Casimir bounds for Fe₁₄ as a 14-site fragment of the simple cubic lattice

All 14 sites are Fe³⁺ (s = 5/2). H = Σ J Sᵢ·Sⱼ over 22 bonds (model values, cm⁻¹):
J = 10 on 1–2, 1–4, 1–6, 2–5, 2–7, 3–4, 4–5, 4–8, 5–9, 6–7, 6–8, 6–10, 7–9, 7–11, 8–9, 8–13, 9–14, 10–11, 10–13, 11–12, 11–14, 13–14
Bound E₀, the lowest of its 7.8×10¹⁰ energies, by splitting H into solvable pieces.

Bounds are rounded outwards (lower ones down, upper ones up). Gaps, the slack and its shares come from the printed numbers.

If H is a sum of pieces, E₀ is at least the sum of their lowest eigenvalues. S(A) sums the spins on the sites A, so S(A)² = Σ s(s+1) + 2Σ Sᵢ·Sⱼ. Two such spins of sizes a and b, coupled to c (written a ⊗ b → c), have S(A)·S(B) = [c(c+1) − a(a+1) − b(b+1)]/2. Images are under the 4 symmetries generated by (1 5)(6 9)(10 14) and (1 10)(2 13)(3 12)(4 11)(5 14)(7 8).

Minimizing each bond, E₀ ≥ −22×10×(5/2)×(5/2 + 1) = −1925. That would need S₄·S(1,3,5,8) = −4×8.75 = −35, below its minimum −27.5.

A star is a site with some of its neighbours. A linear program shares the couplings among stars:
  10 S₄·S(1,3,5,8) ≥ −10×(5/2)×(10 + 1) = −275; likewise S₁₁·S(7,10,12,14)
  10 S₆·S(1,7,8,10) ≥ −10×(5/2)×(10 + 1) = −275; likewise S₉·S(5,7,8,14)
  10 S₂·S(1,5,7) ≥ −10×(5/2)×(15/2 + 1) = −212.5; likewise S₁₃·S(8,10,14)
So E₀ ≥ −2×275 − 2×275 − 2×212.5 = −1525. Bicliques such as S(1,5)·S(2,4) gain nothing.

Any state's mean energy bounds E₀ from above. A collinear state with 2, 4, 6, 9, 11, 13 down satisfies every bond and gives −22×62.5 = −1375. In a coupled state Sᵢ acts as gᵢS(A) (projection theorem), with g = 1 at first. Joining A to B adds the energy K times the product S(A)·S(B), where K = Σ J gᵢgⱼ over the bonds between them:
  Align S(1,3,5,8) to 10: g = 1/4.
  Align S(2,6,9,13) to 10: g = 1/4.
  Align S(7,10,12,14) to 10: g = 1/4.
  S(7,10,12,14) with S₁₁, 10 ⊗ 5/2 → 15/2: product (63.75 − 110 − 8.75)/2 = −27.5, K = 4×10×(1/4) = 10, energy −275; g scales by (110 − 27.5)/63.75 = 22/17 and −5/17.
  S(1,3,5,8) with S₄, 10 ⊗ 5/2 → 15/2: product (63.75 − 110 − 8.75)/2 = −27.5, K = 4×10×(1/4) = 10, energy −275; g scales by (110 − 27.5)/63.75 = 22/17 and −5/17.
  S(1,3,4,5,8) with S(7,10,11,12,14), 15/2 ⊗ 15/2 → 15: product (240 − 63.75 − 63.75)/2 = 56.25, K = 0, energy 0; g scales by 1/2 and 1/2.
  S(1,3,4,5,7,8,10,11,12,14) with S(2,6,9,13), 15 ⊗ 10 → 5: product (30 − 240 − 110)/2 = −160, K = 14×10×(11/68)×(1/4) = 385/68, energy −15400/17.
So E₀ ≤ −2×275 − 15400/17 = −24750/17, with S = 5.

method | certified E₀ | relative gap to −1492.5
22 bonds | ≥ −1925.0 | 29%
+ 90 stars | ≥ −1525.0 | 2.2%
+ 11 bicliques | ≥ −1525.0 | 2.2%
+ mixtures of S(A)², S(B)², S(A)·S(B) on pairs, ≤ 6 connected sites, stars or bicliques (1 s) | ≥ −1525.0 | 2.2%
SDP, ⟨O†O⟩ ≥ 0 for O linear in the spins (34 moments, <0.1 s) | ≥ −1925.1 | 29%
SDP, O quadratic (1247 moments, 2 s) | ≥ −1494.2 | 0.11%
collinear | ≤ −1375.0 | 7.9%
coupled | ≤ −1455.8 | 2.5%
matrix-product state (80 multiplets kept, S = 5, 5 s) | ≤ −1492.5 | 0

Uncertified ⟨Sᵢ·Sⱼ⟩, averaged over images, in the matrix-product state (coupled state in brackets): −6.98 (−6.47) on 1–2, −6.72 (−6.88) on 1–4, −6.77 (−6.47) on 1–6, −6.77 (−6.47) on 2–7, −7.02 (−6.88) on 3–4, −6.54 (−6.88) on 4–8, −6.69 (−6.47) on 6–7. The last split's slack, −1492.5 + 1525 = 32.5, divides among its pieces by how far their means in that state (from unrounded correlations) exceed their minima:
piece | mean | minimum | share with images
10 S₆·S(1,7,8,10) | −269.05 | −275 | 37%
10 S₂·S(1,5,7) | −207.2 | −212.5 | 33%
10 S₄·S(1,3,5,8) | −270.0 | −275 | 31%
Rounding makes the shares total 101%.